Frustrating spins 1/2 on a 10-site fragment of the face-centred cubic lattice

All 10 sites have spin s = 1/2. H = Σ J Sᵢ·Sⱼ over 18 bonds:
J = 3 on 2–5, 2–6, 5–9, 6–9
J = 2 on 1–3, 3–7, 4–5, 4–6, 4–8, 5–7, 6–7, 8–10
J = x on 1–2, 2–4, 2–7, 4–9, 7–9, 9–10
As x rises from 0, bound the first point x* at which the ground state's total spin changes.

Bounds are rounded outwards (lower ones down, upper ones up), and the intercepts and slopes of the states' lines are rounded up. Percentages come from the printed bounds.

Write H = A + xB. For x ≤ 0, Lieb–Mattis applies to the sublattices {1,2,4,7,9,10} and {3,5,6,8}, of spins 6×1/2 = 3 and 4×1/2 = 2, so S = 1. Let E be the lowest energy with S = 1, and F that of the other 5 sectors. Certified diagonalization (<0.1 s) gives, at x = 0:
S | multiplets | energy ≥ | slope ⟨B⟩ ≤
0 | 42 | −10.590 | 0.487
1 | 90 | −11.256 | 1.112
2 | 75 | −8.729 | 1.271
3 | 35 | −5.884 | 1.346
4 | 9 | −0.763 | 1.357
The one sector left out has energy ≥ 6.999.

Split B into solvable pieces, with S(…) summing spins:
  S₂·S(1,4,7) ≥ −(1/2)×(3/2 + 1) = −1.25; likewise S₉·S(4,7,10)
So B ≥ −2×1.25 = −2.5. By Weyl, F ≥ −10.59 − 2.5x while E's state at x = 0 gives E ≤ −11.255 + 1.112x, so x* ≥ 0.665/3.612 ≥ 0.184.

E and F are concave, so they lie above their chords and below their states' lines ⟨A⟩ + x⟨B⟩. The spin holds while one of E's lines is under F's chords, and has changed once one of F's lines is under E's chords. A coarse scan first finds the spin changed at x = 2, so start there.
x = 2: E ≥ −10.564 with line −7.956 − 1.303x, and F ≥ −11.131 (S = 0) with line −8.727 − 1.201x.
  −11.255 + 1.112x minus F's chord is −0.665 at 0 and 2.1 at 2, so x* ≥ 2×0.665/2.765 ≥ 0.48.
  −8.727 − 1.201x minus E's chord is 2.529 at 0 and −0.565 at 2, so x* ≤ 2×2.529/3.094 ≤ 1.64.
x = 1: E ≥ −10.309 with line −10.988 + 0.68x, and F ≥ −10.281 (S = 0) with line −10.413 + 0.133x.
  [0, 1] is safe: at worst, at 1, −10.308 < −10.281.
  −10.988 + 0.68x minus F's chord is −0.027 at 1 and 1.503 at 2, so x* ≥ 1 + 1×0.027/1.53 ≥ 1.01.
  −8.727 − 1.201x minus E's chord is 0.381 at 1 and −0.565 at 2, so x* ≤ 1 + 1×0.381/0.946 ≤ 1.41.
x = 1.2: E ≥ −10.195 with line −10.733 + 0.45x, and F ≥ −10.269 (S = 0) with line −9.165 − 0.919x.
  −10.988 + 0.68x minus F's chord is −0.027 at 1 and 0.097 at 1.2, so x* ≥ 1 + 0.2×0.027/0.124 ≥ 1.043.
  −10.413 + 0.133x minus E's chord is 0.029 at 1 and −0.0584 at 1.2, so x* ≤ 1 + 0.2×0.029/0.0874 ≤ 1.067.
x = 1.05: E ≥ −10.2761 with line −10.9393 + 0.6318x, and F ≥ −10.2744 (S = 0) with line −10.3959 + 0.1159x.
  [1, 1.05] is safe: at worst, at 1.05, −10.2759 < −10.2744.
  −10.9393 + 0.6318x minus F's chord is −0.00151 at 1.05 and 0.08786 at 1.2, so x* ≥ 1.05 + 0.15×0.00151/0.08937 ≥ 1.0525.
  −10.3959 + 0.1159x minus E's chord is 0.001895 at 1.05 and −0.06182 at 1.2, so x* ≤ 1.05 + 0.15×0.001895/0.063715 ≤ 1.0545.

So 1.0525 ≤ x* ≤ 1.0545. The width is 0.19% of the lower end, and Weyl's bound reached 17% of that end. To first order in x, S = 0 would cross at (−10.59 + 11.256)/(1.112 − 0.487) ≈ 1.07. Classical spins start to cant near 0.561. Further diagonalization finds a ground state with S = 0 at x = 1.06, 2 and 3; S = 1 at x = 4, 6, 10 and 20.